Bosons with frustrated hopping on the breathing pyrochlore lattice at filling 2/3

Each site of the infinite breathing pyrochlore lattice (up and down tetrahedra share corners) holds any number of bosons, n = b†b. A site has 3 up bonds and 3 down bonds.
H = Σ_up K_ij + ½ Σ_down K_ij + Σ u_i, with K_ij = b_i†b_j + h.c. and u = (3/2)n(n − 1).
Bound e, the lowest energy per site at mean density ⟨n⟩ = 2/3.

Bounds and percentage ranges are rounded outwards (lower ends down, upper ends up). Gaps and other percentages come from the printed numbers.

Anderson's bound writes H as a sum of overlapping cluster Hamiltonians h, each at least its lowest level. A chemical potential handles the density: replacing u by v = u + 3.12n shifts e by 2.08. Each h conserves N = Σ n, so small N can be diagonalized (levels at or near the minimum are rounded down, to certified floors). For the tail of large N, h is bounded by a sum of one-site floors, since ±K_ij ≤ n_i + n_j.
An up bond has h = K₁₂ + (2/9)(v₁ + v₂). On |0, 2⟩, |1, 1⟩, |2, 0⟩ it is [154/75, √2, 0; √2, 104/75, √2; 0, √2, 154/75]. For N = 0…2 the lowest levels are 0, −0.3067, −0.3076. For whole n the floor is (1/3)n² − 0.64n ≥ 0.36n − 2/3 on each end, so h ≥ 0.36N − 4/3, which is at least −0.2534 from N = 3 on.
A down bond has 1/2 times the h of an up bond.
So e ≥ −2.08 + 3/2 × (−0.3076) + 3/2 × (−0.1538) ≥ −2.773.

Trial states bound e from above. The best Gutzwiller product of one-site states that was found has probabilities P(0), P(1), … ≈ 0.404, 0.527, 0.067, 0.002, <0.001, … with |⟨b⟩| = 0.75; its phases are optimized over a 4-site cell. From its unrounded amplitudes, on-site energy 0.2194 and hopping −0.8383 give e ≤ −0.618. Products of clusters of 2 sites, holding 1/3 of the up bonds, give −0.672. Those of 3 sites, holding 1/2 of the up bonds and 1/6 of the down bonds, give −0.676. Those of 4 sites, holding all the up bonds, give −0.705.

In the table, a cluster's bonds first have equal weights within a class, each with its share of its ends. Then each u, n and bond gets its own weight. The chemical potential is optimized for every entry. Sectors up to the listed N are certified one by one. A 4-clique is four mutually bonded sites. Gaps from the reweighted bounds to −0.705 are relative to T = 0.852, the size of the hopping energy in the cluster product.
clusters | sites | N ≤ | states in the largest sector | e ≥ (equal) | e ≥ (reweighted) | gap | seconds
bonds | 2, 2 | 24 | 25 | −2.771 | −2.771 | 242% | 0.2
pairs of adjacent bonds of one class | 3, 3 | 5 | 21 | −2.715 | −2.713 | 236% | 0.1
triangles | 3, 3 | 8 | 45 | −1.251 | −1.251 | 64% | 0.2
4-cliques | 4, 4 | 13 | 560 | −0.861 | −0.861 | 18% | 1

For the 4-cliques, leaving the weights of n or of u unoptimized gives −0.861 or −0.861. With all weights free, also making equivalent sites agree on every P(n) up to n = 4 adds nothing visible. Thus −0.861 ≤ e ≤ −0.705, and the Gutzwiller bound is too high by 10% to 29% of T.

With the hopping scaled by s, using reweighted 4-cliques:
s | e ≥ | Gutzwiller e ≤ | its largest |⟨b⟩|
1/4 | −0.177 | −0.099 | 0.56
1/2 | −0.394 | −0.239 | 0.66
3/4 | −0.625 | −0.417 | 0.72
5/4 | −1.102 | −0.834 | 0.77
3/2 | −1.345 | −1.057 | 0.78
2 | −1.851 (limited by the tail) | −1.520 | 0.79
As e is concave in s, the true hopping energy at s = 1 is at least (−1.851 + 0.705)/1 = −1.146 and at most (−0.705 + 0.177)/0.75 = −0.704.